Temple and Schur bounds for Fe₃ as a triangle

All 3 sites are Fe³⁺ (s = 5/2). H = Σ J Sᵢ·Sⱼ over 3 bonds (model values, cm⁻¹):
J = 24 on 2–3
J = 16 on 1–3
J = 15 on 1–2
Bound E(S), the lowest energy of total spin S, and find the ground state's spin.

Bounds are rounded outwards (lower ones down, upper ones up), and the terms of Schur's sum are rounded up. Errors and differences come from the printed numbers.

With S(…) summing spins, H is H₀ = 24 S₂·S₃ + 15 S₁·S(2,3) plus V = S₁·S₃. If S(2,3) has spin a, H₀ has Kambe's levels ε = 4.5 a(a+1) + 7.5 S(S+1) − 275.625. Also S₁·S₃ ≥ −(5/2)×(5/2 + 1) = −8.75.

By Weyl, a sector's nth level is at least its nth ε − 8.75; ρ is this bound for n = 2. Its first Kambe state has ⟨H⟩ = η ≥ E, where each bond of V adds J × projection factors × the dot product of the groups it joins. V's squared elements w to other states follow from 6j symbols, and only nonzero ones are listed. Temple gives E ≥ η − Σw/(ρ − η) if η < ρ. The Schur complement gives E ≥ L if L < ρ and Σ w/(ε − 8.75 − L) ≤ η − L.

S = 3/2, 4 multiplets: a = 1 at ε = −238.5, 2 at −220.5, 3 at −193.5, 4 at −157.5.
  η = −238.5 + 1×(1/2)×(−7/2) = −240.25, and ρ = −229.25.
  To a = 2 at −220.5: w = 42/5 = 8.4
  Temple: E ≥ −240.25 − 8.4/11 ≥ −241.014.
  Schur: L = −240.967 works, as 8.4/11.717 ≤ 0.717 ≤ 0.717.

S = 1/2, 2 multiplets: a = 2 at ε = −243, 3 at −216.
  η = −243 + 1×(1/2)×(−7) = −246.5, and ρ = −224.75.
  To a = 3 at −216: w = 27/16 = 1.6875
  Temple: E ≥ −246.5 − 1.6875/21.75 ≥ −246.578.
  Schur: L = −246.578 works, as 1.6875/21.828 ≤ 0.0774 ≤ 0.078.

Diagonalization certifies −240.73441 ≤ E(3/2) ≤ −240.73440. Errors from that upper end, relative to η − E ≈ −240.25 + 240.7344 = 0.4844, with Schur and Ritz keeping the lowest Kambe states exactly:
  Weyl: ≥ −247.25 (1345%)
  Temple: ≥ −241.014 (58%)
  1 state: ≥ −240.967 (48%), ≤ −240.25 (100%)
  2 states: ≥ −240.73487 (0.097%), ≤ −240.7305 (0.81%)
  3 states: ≥ −240.73441 (<0.01%), ≤ −240.73440 (<0.01%)

For other spins Weyl gives E(5/2) ≥ −218.75 from a = 0, E(7/2) ≥ −157.25 from a = 1, E(9/2) ≥ −71.75 from a = 2, and no less for the rest. So S = 1/2 is lowest, by between −240.73441 + 246.5 = 5.76559 and −240.7344 + 246.578 = 5.8436 cm⁻¹.